Is the ground state in a magnetic field rotationally symmetric?

(a) A particle in the plane has H = −∇² − BL + B²r²/4 + v, with L its angular momentum, B = 2 and v = r⁴/4 − 8r². Let E(m) be its lowest energy with L = m. Without a field the ground state has m = 0. Prove or refute that it still has.
(b) As in (a), with v = r⁴/2 − 8r².
(c) As in (a), with v = r⁴ − 8r².

Bounds are rounded outwards (lower ones down, upper ones up). Differences and percentages come from the rounded numbers as printed.

(a) For ψ = rᵐe^(imθ)f(r) with m ≥ 0, f is a radial function in 2m + 2 dimensions with V = v + B²r²/4 − mB, and E(−m) = E(m) + 2mB.

For m = 5, V = r⁴/4 − 7r² − 10. Take f = φ = r²² e^(−r²), so that f′/φ = 22/r − 2r. Averaging over the normalized φ², ⟨rⁿ⁺²⟩/⟨rⁿ⟩ = (n + 56)/4, so ⟨1/r²⟩ = 2/27, ⟨r²⟩ = 14 and ⟨r⁴⟩ = 203. Then
  kinetic = ⟨4r² − 88 + 484/r²⟩ = 56 − 88 + 968/27 = 104/27
  potential = ⟨r⁴/4 − 7r² − 10⟩ = 203/4 − 98 − 10 = −229/4
and E(5) ≤ 104/27 − 229/4 = −5767/108 < −53.39.

For m = 0, V = r⁴/4 − 7r². For real W(r), integrating ‖ψ′ + Wψ‖² by parts gives H = A†A + U, with A = d/dr + W and U = V + div W − W², where div W = W′ + W/r (it is enough to treat ψ that vanish near r = 0). As A†A ≥ 0, E(0) ≥ inf U, and a number lies under U if the difference can be written with no negative term. With W = ar², U = (1/4 − a²)r⁴ − 7r² + 3ar, and inf U is largest near a = 0.0285. For W = r²/20,
  div W = 3r/20 and W² = r⁴/400
  U = 99r⁴/400 − 7r² + 3r/20
  U + 1224/25 = 99r⁴/400 − 7r² + 3r/20 + 1224/25 = (r − 15/4)²(99r²/400 + 297r/160 + 817/256) + (1/4)(r − 2583/640)² + 567/65536 ≥ 0
so E(0) ≥ −1224/25 = −48.96.

So the claim is false. Uncertified, the levels for m = 0 to 5 are −45.314, −47.238, −49.011, −50.633, −52.107 and −53.436. The proved E(0) − E(5) ≥ −48.96 + 53.39 = 4.43 is 55% of the numerical difference.

(b) For m = 5, V = r⁴/2 − 7r² − 10. Take f = φ = r⁹ e^(−r²), so that f′/φ = 9/r − 2r. Averaging over the normalized φ², ⟨rⁿ⁺²⟩/⟨rⁿ⟩ = (n + 30)/4, so ⟨1/r²⟩ = 1/7, ⟨r²⟩ = 15/2 and ⟨r⁴⟩ = 60. Then
  kinetic = ⟨4r² − 36 + 81/r²⟩ = 30 − 36 + 81/7 = 39/7
  potential = ⟨r⁴/2 − 7r² − 10⟩ = 30 − 105/2 − 10 = −65/2
and E(5) ≤ 39/7 − 65/2 = −377/14 < −26.92.

For m = 0, V = r⁴/2 − 7r². With W = ar², U = (1/2 − a²)r⁴ − 7r² + 3ar, and inf U is largest near a = 0.0802. For W = r²/6,
  div W = r/2 and W² = r⁴/36
  U = 17r⁴/36 − 7r² + r/2
  U + 99/4 = 17r⁴/36 − 7r² + r/2 + 99/4 = r(r − 8/3)²(17r/36 + 68/27) + (83/27)(r − 17/6)² + 5r/486 + 35/486 ≥ 0
so E(0) ≥ −99/4 = −24.75.

So the claim is false. Uncertified, the levels for m = 0 to 5 are −20.874, −22.711, −24.226, −25.435, −26.355 and −27.007. The proved E(0) − E(5) ≥ −24.75 + 26.92 = 2.17 is 35% of the numerical difference.

(c) For m = 3, V = r⁴ − 7r² − 6. Take f = φ = r³ e^(−r²), so that f′/φ = 3/r − 2r. Averaging over the normalized φ², ⟨rⁿ⁺²⟩/⟨rⁿ⟩ = (n + 14)/4, so ⟨1/r²⟩ = 1/3, ⟨r²⟩ = 7/2 and ⟨r⁴⟩ = 14. Then
  kinetic = ⟨4r² − 12 + 9/r²⟩ = 14 − 12 + 3 = 5
  potential = ⟨r⁴ − 7r² − 6⟩ = 14 − 49/2 − 6 = −33/2
and E(3) ≤ 5 − 33/2 = −23/2 = −11.5.

For m = 0, V = r⁴ − 7r². With W = br² + ar, U = (1 − b²)r⁴ − 2abr³ − (a² + 7)r² + 3br + 2a, and inf U is largest near a = −1.55 and b = 1.00. For W = r² − 3r/2,
  div W = 3r − 3 and W² = r⁴ − 3r³ + 9r²/4
  U = 3r³ − 37r²/4 + 3r − 3
  U + 81/8 = 3r³ − 37r²/4 + 3r + 57/8 = (r − 15/8)²(3r + 61/32) + (3/32)(r − 17/8)² ≥ 0
so E(0) ≥ −81/8 > −10.13.

So the claim is false. Uncertified, the levels for m = 0 to 5 are −8.769, −10.367, −11.282, −11.645, −11.549 and −11.061. The proved E(0) − E(3) ≥ −10.13 + 11.5 = 1.37 is 48% of the numerical difference.